Order of two Bloch levels at X in a tetragonal lattice with space group P4₂cm

A particle in the infinite continuum has H = −∇² + V, with

V = 0.2 C₁ + 0.3 C₂ − 0.2 C₃
C₁ = cos x + cos y
C₂ = sin x sin y cos z
C₃ = sin 2z

The coordinates are the phases bᵢ·r of the cell's reciprocal basis, so ∇² = ∂x² + ∂y² + 1.5∂z², with energies in units of ħ²b₁²/2m. Reciprocal vectors G = (h, j, l) have integer entries, and |G|² = h² + j² + 1.5l².

At Bloch vector k = (1/2, 0, 0), sector A is even under (x, y, z) → (−x, y, z + π) and (−x, −y, z). Sector B is even under (x, −y, z + π), and odd under (−x, y, z + π). Bound their lowest levels, E_A and E_B, and Δ = E_B − E_A.

Bounds and percentage ranges are rounded outwards (lower limits down, upper ones up). Percentages, and bounds on Δ for this V, come from the printed numbers.

Term by term V ≥ −(0.2×2 + 0.3×1 + 0.2×1) = −0.9, and subdividing the cell proves V ≥ v = −0.602.

Sector A has symmetrized waves of kinetic energy 0.25, 1.25, 2.25, …, of which eleven are needed.

function | kinetic energy t | mean square
f₁ = cos(x/2) | 0.25 | 1/2
f₂ = cos(x/2) cos y | 1.25 | 1/4
f₃ = cos(3x/2) | 2.25 | 1/2
f₄ = sin(x/2) sin y cos z | 2.75 | 1/8
f₅ = cos(3x/2) cos y | 3.25 | 1/4
f₆ = cos(x/2) cos 2y | 4.25 | 1/4
f₇ = sin(3x/2) sin y cos z | 4.75 | 1/8
f₈ = sin(x/2) sin 2y cos z | 5.75 | 1/8
f₉ = cos(x/2) sin 2z | 6.25 | 1/4
f₁₀ = cos(x/2) cos y sin 2z | 7.25 | 1/8
f₁₁ = sin(3x/2) sin 2y cos z | 7.75 | 1/8

C₁f₁ = (1/2) f₁ + f₂ + (1/2) f₃
C₂f₁ = (1/2) f₄ + (1/2) f₇
C₃f₁ = f₉
Vf₁ = 0.1 f₁ + 0.2 f₂ + 0.1 f₃ + 0.15 f₄ + 0.15 f₇ − 0.2 f₉
C₁f₂ = (1/2) f₁ + (1/2) f₂ + (1/2) f₅ + (1/2) f₆
C₂f₂ = (1/4) f₈ + (1/4) f₁₁
C₃f₂ = f₁₀
Vf₂ = 0.1 f₁ + 0.1 f₂ + 0.1 f₅ + 0.1 f₆ + 0.075 f₈ − 0.2 f₁₀ + 0.075 f₁₁

So f₁ has energy θ = 0.25 + 0.1 = 0.35, and squared couplings (after normalization) w₂ = 0.2²/2 = 0.02, w₃ = 0.1² = 0.01, w₄ = 0.15²/4 = 0.005625, w₇ = 0.15²/4 = 0.005625 and w₉ = 0.2²/2 = 0.02. Orthogonal to f₁ and f₂, H ≥ t + v ≥ 2.25 − 0.602 = 1.648. So E = 0.3146 is a lower bound if the Schur complement of H − E on f₁ and f₂ is nonnegative. Each other function lowers that by at most the product of its couplings over t + v − E, which leaves 1/2 × [[a, b], [b, c]], with
a = 0.0354 − 0.01/1.3334 − 0.005625/1.8334 − 0.005625/3.8334 − 0.02/5.3334 ≥ 0.01961
c = 0.5177 − 0.005/2.3334 − 0.005/3.3334 − (9/6400)/4.8334 − 0.01/6.3334 − (9/6400)/6.8334 ≥ 0.51198
b = 0.1
As a > 0 and ac ≥ b², E_A ≥ 0.3146. From above, f₁ + u f₂ has energy (0.35 + 0.2 u + 0.675 u²)/(1 + 0.5 u²), and u = −0.2 gives E_A ≤ 0.3304.

Sector B starts at t = 0.25, 1.25, 2.25, …, of which eleven are needed.

function | t | mean square
g₁ = sin(x/2) | 0.25 | 1/2
g₂ = sin(x/2) cos y | 1.25 | 1/4
g₃ = sin(3x/2) | 2.25 | 1/2
g₄ = cos(x/2) sin y cos z | 2.75 | 1/8
g₅ = sin(3x/2) cos y | 3.25 | 1/4
g₆ = sin(x/2) cos 2y | 4.25 | 1/4
g₇ = cos(3x/2) sin y cos z | 4.75 | 1/8
g₈ = cos(x/2) sin 2y cos z | 5.75 | 1/8
g₉ = sin(x/2) sin 2z | 6.25 | 1/4
g₁₀ = sin(x/2) cos y sin 2z | 7.25 | 1/8
g₁₁ = cos(3x/2) sin 2y cos z | 7.75 | 1/8

C₁g₁ = −(1/2) g₁ + g₂ + (1/2) g₃
C₂g₁ = (1/2) g₄ − (1/2) g₇
C₃g₁ = g₉
Vg₁ = −0.1 g₁ + 0.2 g₂ + 0.1 g₃ + 0.15 g₄ − 0.15 g₇ − 0.2 g₉
C₁g₂ = (1/2) g₁ − (1/2) g₂ + (1/2) g₅ + (1/2) g₆
C₂g₂ = (1/4) g₈ − (1/4) g₁₁
C₃g₂ = g₁₀
Vg₂ = 0.1 g₁ − 0.1 g₂ + 0.1 g₅ + 0.1 g₆ + 0.075 g₈ − 0.2 g₁₀ − 0.075 g₁₁

Here θ = 0.25 − 0.1 = 0.15, and w₂ = 0.2²/2 = 0.02, w₃ = 0.1² = 0.01, w₄ = 0.15²/4 = 0.005625, w₇ = 0.15²/4 = 0.005625 and w₉ = 0.2²/2 = 0.02. Keeping g₁ and g₂, with E = 0.1161 below 2.25 − 0.602:
a = 0.0339 − 0.01/1.5319 − 0.005625/2.0319 − 0.005625/4.0319 − 0.02/5.5319 ≥ 0.01959
c = 0.51695 − 0.005/2.5319 − 0.005/3.5319 − (9/6400)/5.0319 − 0.01/6.5319 − (9/6400)/7.0319 ≥ 0.51154
b = 0.1
As a > 0 and ac ≥ b², E_B ≥ 0.1161. From above, g₁ + u g₂ has energy (0.15 + 0.2 u + 0.575 u²)/(1 + 0.5 u²), and u = −0.2 gives E_B ≤ 0.1304.

So far −0.2143 ≤ Δ ≤ −0.1842, which already puts B lower. Now let P project on a sector's n functions of least kinetic energy, listed above or not. Ritz's upper bound ignores the rest. Schur's lower bound keeps the couplings to them, but lowers V to −0.602 among them. Aronszajn's lowers W = V + 0.602 ≥ 0 to WP(PWP)⁻¹PW, and also bounds the second level, which Temple's inequality needs.

sector | n | Ritz (upper) | Schur | Aronszajn | Temple | (upper − best lower)/splitting | time
A | 1 | 0.350 | 0.280 | 0.285 | 0.186 | 33% | 3 ms
A | 3 | 0.3253 | 0.3165 | 0.3166 | 0.2937 | 4.4% | 3 ms
A | 7 | 0.3225 | 0.3173 | 0.3174 | 0.2980 | 2.6% | 3 ms
A | 18 | 0.318002 | 0.317969 | 0.317969 | 0.317759 | 0.017% | 4 ms
A | 40 | 0.3179736 | 0.3179711 | 0.3179712 | 0.3179394 | 0.0012% | 7 ms
B | 1 | 0.150 | 0.099 | 0.103 | 0.042 | 24% | 4 ms
B | 3 | 0.1258 | 0.1180 | 0.1182 | 0.0954 | 3.8% | 4 ms
B | 7 | 0.1238 | 0.1186 | 0.1187 | 0.0985 | 2.6% | 4 ms
B | 18 | 0.119148 | 0.119119 | 0.119120 | 0.118932 | 0.014% | 5 ms
B | 40 | 0.1191238 | 0.1191218 | 0.1191218 | 0.1190955 | 0.0010% | 8 ms

Hence −0.1988518 ≤ Δ ≤ −0.1988474, and B is lower. Among all the levels at this k (uncertified), E_A is band 2 and E_B is band 1.

First-order perturbation theory gives Δ = −0.2. Second order gives 0.35 − 0.02/1 − 0.01/2 − 0.005625/2.5 − 0.005625/4.5 − 0.02/6 ≈ 0.318167 for A, which is provably too high, by 0.097% to 0.099% of |Δ|. For B it gives 0.15 − 0.02/1 − 0.01/2 − 0.005625/2.5 − 0.005625/4.5 − 0.02/6 ≈ 0.118167, which is provably too low, by about 0.48% of |Δ|.

With λV in place of V, second order predicts Δ ≈ −0.2 λ.

λ | predicted | certified Δ
−1 | 0.200 | [0.198, 0.199]
0.25 | −0.0500 | [−0.0500, −0.0499]
0.5 | −0.100 | [−0.0999, −0.0998]
1 | −0.200 | [−0.199, −0.198]
2 | −0.400 | [−0.392, −0.391]
4 | −0.800 | [−0.736, −0.735]